Certified bond orders and spin correlations of cyclooctatetraene in the Hubbard model

The molecule is C₈H₈, with the SMILES C1=CC=CC=CC=C1. Its eight carbons, numbered in that order, have one π orbital each, and the eight bonds are 1–2–…–8 and 1–8. The Hamiltonian is H = −t Σ hᵢⱼ + U Σ nᵢ↑nᵢ↓, where hᵢⱼ = Σσ (c†ᵢσ cⱼσ + h.c.) hops along a bond. Here t = 1 and U = 2, so energies are in units of t.

Consider the lowest state of this finite lattice model with eight π electrons and total spin S = Sᶻ = 0, or the equal mixture if there are several. We bound its expectation values of four local operators X, such as h₁₂, n₁↑n₁↓ and S₁·S₂. A bond's order is ⟨hᵢⱼ⟩/2.

Bounds are rounded outwards (lower ones down, upper ones up). Ratios and percentages come from the printed numbers.

The Hückel levels are ±2, ±1.414 (twice) and 0 (twice), so eight free electrons leave an open shell, with two in the two orbitals at 0. A Lanczos vector of spin 0 over 4900 determinants shows that the lowest singlet has ⟨H⟩ ≤ −6.5680, against −6.1266 for the best determinant found, a correlation energy of 0.4414. So that singlet's ⟨X⟩ lies between the least and greatest values over all moments that obey its ceiling on ⟨H⟩, make ⟨A†B⟩ a positive semidefinite matrix, and have ⟨A†Z⟩ = 0 for Z = Σnᵢ − 8 and the total Sᶻ and S⁺. They are also invariant under spin rotations, particle–hole conjugation and the 16 permutations of the atoms that preserve H. A and B run over 1, cᵢσ, nᵢ, nᵢ↑nᵢ↓, cᵢ↑cᵢ↓ and the spins Sᵢ and the families below, together with adjoints, spin-rotated images and i ↔ j.

level | added | moments | ⟨H⟩ ≥ | room under the ceiling | room/correlation energy | seconds for all X
1 | nᵢ↓cᵢ↑ on the 8 atoms | 23 | −7.1232 | 0.5552 | 126% | 0.7
2 | Sᶻᵢcⱼ↑ + S⁻ᵢcⱼ↓ on the 8 bonds; Sᶻᵢcₖ↑ + S⁻ᵢcₖ↓ on the 8 pairs i, k two bonds apart | 52 | −6.7267 | 0.1587 | 36% | 1.1
3 | nᵢcⱼ↑ on the 8 bonds; c†ⱼ↓cᵢ↑cᵢ↓ on the 8 bonds; c†ᵢσ cⱼσ′ and cᵢσ cⱼσ′ on the 8 bonds; the spin-½ parts of c†cc, one factor per atom, on the 8 connected triples | 210 | −6.6438 | 0.0758 | 17% | 5.9
4 | stationarity conditions, ⟨[H, A†B]⟩ = 0, true of any eigenstate, for A and B of the form cᵢ↑ or nᵢ↓cᵢ↑ | 210 | −6.6422 | 0.0742 | 17% | 5.9

Each end of each interval on ⟨X⟩ has its own verified certificate.

X | level 1 | level 2 | level 3 | level 4 | symmetry-averaged trial state
h₁₂ | [0.97, 1.21] | [1.049, 1.192] | [1.073, 1.174] | [1.108, 1.154] | 1.130
n₁↑n₁↓ | [0.075, 0.194] | [0.114, 0.186] | [0.1260, 0.1764] | [0.1439, 0.1662] | 0.1545
S₁·S₂ | [−0.64, 0.46] | [−0.340, −0.184] | [−0.307, −0.219] | [−0.290, −0.223] | −0.269
S₁·S₃ | [−0.64, 0.64] | [0.012, 0.133] | [0.040, 0.116] | [0.042, 0.109] | 0.072

Level 2 proves that the spins on atoms 1 and 3 are ferromagnetically correlated. Stationarity narrows the intervals by 12% for S₁·S₃ up to 56% for n₁↑n₁↓.

A worse trial state raises the ceiling. At level 3 the interval for h₁₂ then grows like this:

ceiling raised by | room | interval | width/√room
0 | 0.0758 | [1.073, 1.174] | 0.37
0.08 | 0.1558 | [1.042, 1.187] | 0.37
0.2 | 0.2758 | [1.005, 1.198] | 0.37
1 | 1.0758 | [0.825, 1.208] | 0.37

From the first row to the third, the width goes as the room to the power 0.50, near the ½ expected if the least energy at fixed ⟨X⟩ is quadratic in ⟨X⟩.